Ground-state energy of soft matter in 8 dimensions with the contact repulsion max(0, 1 − r/1.7)³

Identical classical particles lie in 8 dimensions at mean density 1, with the pair energy v(r) = max(0, 1 − r/1.7)³. They may coincide. Bound e₀, the infimum of the energy per particle e over all periodic configurations, with any cell and any number of particles in it.

Bounds are rounded outwards (lower ones down, upper ones up). Unless stated otherwise, gaps come from the printed bounds.

Poisson summation gives, for any smooth and rapidly falling radial h,
e = [ĥ(0) − h(0)]/2 + ½ Σ n (v − h)(r) + ½ Σ m ĥ(k),
where n is the mean number of partners at distance r, m ≥ 0 is the Bragg intensity at |k| > 0 (1 for each reciprocal vector of a lattice), and transforms use exp(−2πik·x). The first term is Cohn and Kumar's bound if h ≤ v and ĥ ≥ 0. Numerically v̂(0) = 1.716, and v̂ dips to −3.1×10⁻⁵ at k = 1.89, so h = v isn't allowed.

The best trial crystal from a wider scan, and four of its rivals, with each pair on a site costing v(0) = 1. Both v and e use the unrounded r, and e covers all shells, with the tail bounded.
crystal | per site | first three r (n) on other sites | v(r) | e, at most
D₈* | 1 | 1.091 (16), 1.542 (368), 1.889 (448) | 0.0461, 0.000800, 0 | 0.5159
E₈ | 1 | 1.414 (240), 2 (2160), 2.449 (6720) | 0.00475, 0, 0 | 0.5702
A₈* | 1 | 1.082 (18), 1.431 (72), 1.622 (240) | 0.0481, 0.00397, 9.52×10⁻⁵ | 0.588
E₈ | 2 | 1.542 (480), 2.181 (4320), 2.671 (13440) | 0.000800, 0, 0 | 0.692
D₈* | 2 | 1.189 (32), 1.682 (736), 2.06 (896) | 0.0271, 1.23×10⁻⁶, 0 | 0.935

A certificate of degree 3. With x = πr² and y = πk², the transform takes x, x², x³ times e⁻ˣ to 4 − y, 20 − 10y + y², 120 − 90y + 18y² − y³ times e⁻ʸ. So
h = (0.735 − 0.0742x + 0.16x² − 0.0191x³) e⁻ˣ has
ĥ = (1.3462 + 0.1932y − 0.1838y² + 0.0191y³) e⁻ʸ.
Interval arithmetic proves h ≤ v and ĥ ≥ 0. It's nearly tight at r = 0.43 (v = 0.4169, h = 0.4152), r = 1.6 (v = 0.0002035, h = 0.0001773) and k = 1.36 (ĥ = 3.1×10⁻⁵). With ĥ(0) = 1.3462 it gives e₀ ≥ 0.30.

Higher degrees, verified in the same way, with the best of five widths. Gaps are relative to the correlation energy, 0.3421, by which the upper bound undercuts the 0.858 of uncorrelated particles. The shells (uncertified) are the first with a weight over 0.001 in the relaxed optimum, the cheapest n, m ≥ 0 that obey Poisson's formula to that degree. No configuration need have them.
degree | x/πr² | r (n) | k (m) | lower bound | gap | seconds (for that width)
3 | 1 | 0.427 (1.18), 1.604 (781) | 1.361 (307) | 0.321 | 57% | 0.05
7 | 1 | 0.842 (4.46), 1.55 (479), 2.236 (6817) | 1.293 (138), 1.974 (2551) | 0.4511 | 19% | 0.07
15 | 1 | 0.856 (4.56), 1.531 (414), 2.105 (2982) | 1.287 (128), 1.909 (1650) | 0.4822 | 9.9% | 0.08
27 | 1 | 0.856 (4.55), 1.53 (410), 2.094 (2766) | 1.287 (128), 1.904 (1594) | 0.4842 | 9.3% | 0.1
41 | 1.5 | 0.856 (4.55), 1.53 (410), 2.094 (2760) | 1.287 (128), 1.904 (1592) | 0.4842 | 9.3% | 0.3
So 0.4842 ≤ e₀ ≤ 0.5159.

The gap, from unrounded values, shell by shell in the best trial state:
shell | n or m | share of gap
r = 1.091 | 16 | 13.2%
r = 1.542 | 368 | 1.1%
r = 1.889 | 448 | 45.6%
k = 1.297 | 112 | 1.2%
k = 1.834 | 1136 | 17.7%
k = 2.246 | 3136 | 8.2%
Farther shells supply 13.0%.

The last h also proves e₀ ≥ 0.7997ρ − 0.3155 at every density ρ.